Two spinless fermions on a ring with a well

Two spinless fermions (ħ = m = 1) move in the continuum on a ring of circumference 8, with −4 ≤ x ≤ 4, in the potential v(x) = −2χ[−0.25, 0.25], where χ is 1 on its interval and 0 elsewhere. They have the softened dipolar repulsion w(r) = 0.5/(r² + 1)^(3/2) along the chord r = (8/π)|sin(πΔx/8)|. E is the lowest level without flux. What does a flux Φ of half a quantum do?

Bounds, including those on w and one-particle levels, are rounded outwards (lower ones down, upper ones up). Tabulated gaps come from the printed numbers.

The lowest one-particle levels are:
Φ | orbital | free wavenumber | energy to first order in v | certified at least
0 | 1 | 0 | 0 − 0.1250 | −0.3803
0 | 2, 3 | ±(1/4)π | 0.3084 − 0.1250 ± 0.1218 | 0.1415, 0.3049
0 | 4, 5 | ±(1/2)π | 1.2337 − 0.1250 ± 0.1125 | 1.0376, 1.2200
½ | 1, 2 | ±(1/8)π | 0.0771 − 0.1250 ± 0.1242 | −0.3774, 0.0762
½ | 3, 4 | ±(3/8)π | 0.6940 − 0.1250 ± 0.1179 | 0.5034, 0.6861
Dropping w gives E ≥ −0.3803 + 0.1415 = −0.2388, and w ≥ w(8/π) ≥ 0.024 raises that to −0.2148.

A preliminary trial state gives E ≤ −0.19. Bazley's inequality w ≥ P[P(w + c)⁻¹P]⁻¹P − c holds for any projection P and shift c > 0. If P keeps the orbital products with energy under the cutoff −0.19 + c, all others stay at or above −0.19, and a finite matrix gives the bound. For the orbitals (1,2) alone, ⟨w⟩ ≈ 0.063 − 0.021 ≈ 0.042 would become 1/7.294 − 0.1 ≈ 0.037 at c = 0.1. The cutoff −0.09 keeps one state and gives −0.202. The best trial state's main configurations in the first eight orbitals have these uncertified weights.
orbitals | energy | in that matrix's lowest state | in the best trial state
(1,2) | −0.3803 + 0.1415 = −0.2388 | 1.0000 | 0.9994
(1,4) | −0.3803 + 1.0376 = 0.6573 | left out | 0.0004
all others | – | under 0.0005 | 0.0002

Rayleigh–Ritz gives upper bounds, and gaps are relative to w's effect, 0.0415.
c | cutoff | states | lower | upper | gap | time
0.1 | −0.09 | 1 | −0.2017 | −0.1964 | 13% | 20 ms
1 | 0.81 | 4 | −0.19785 | −0.19688 | 2.3% | 20 ms
3 | 2.81 | 13 | −0.19750 | −0.19722 | 0.67% | 20 ms
10 | 9.81 | 46 | −0.19746 | −0.19729 | 0.41% | 20 ms
30 | 29.81 | 144 | −0.19746 | −0.19729 | 0.41% | 40 ms
So −0.19746 ≤ E ≤ −0.19729. Even without w, the enclosures of the orbital energies would leave a gap of 0.00016. The trial state has ⟨w⟩ ≈ 0.0405 and largest natural occupations 1.000, 1.000, under 0.001, under 0.001.

The same method encloses the other state.
state | bound without w | main orbitals and weight | lower | upper | minus E
lowest level at Φ = ½ | −0.3012 | (1,2), over 99% | −0.25435 | −0.25419 | [−0.05706, −0.05673]
The flux lowers the ground state by between 0.05673 and 0.05706.

Other repulsions give:
w | ground state at Φ = 0 | at Φ = ½ | shift
0.05/(r² + 1)^(3/2) | [−0.23457, −0.23440] | [−0.29629, −0.29613] | [−0.06189, −0.06156]
0.125/(r² + 1)^(3/2) | [−0.22829, −0.22812] | [−0.28913, −0.28897] | [−0.06101, −0.06068]
0.25/(r² + 1)^(3/2) | [−0.21792, −0.21775] | [−0.27735, −0.27719] | [−0.05960, −0.05927]
0.75/(r² + 1)^(3/2) | [−0.17737, −0.17720] | [−0.23201, −0.23185] | [−0.05481, −0.05448]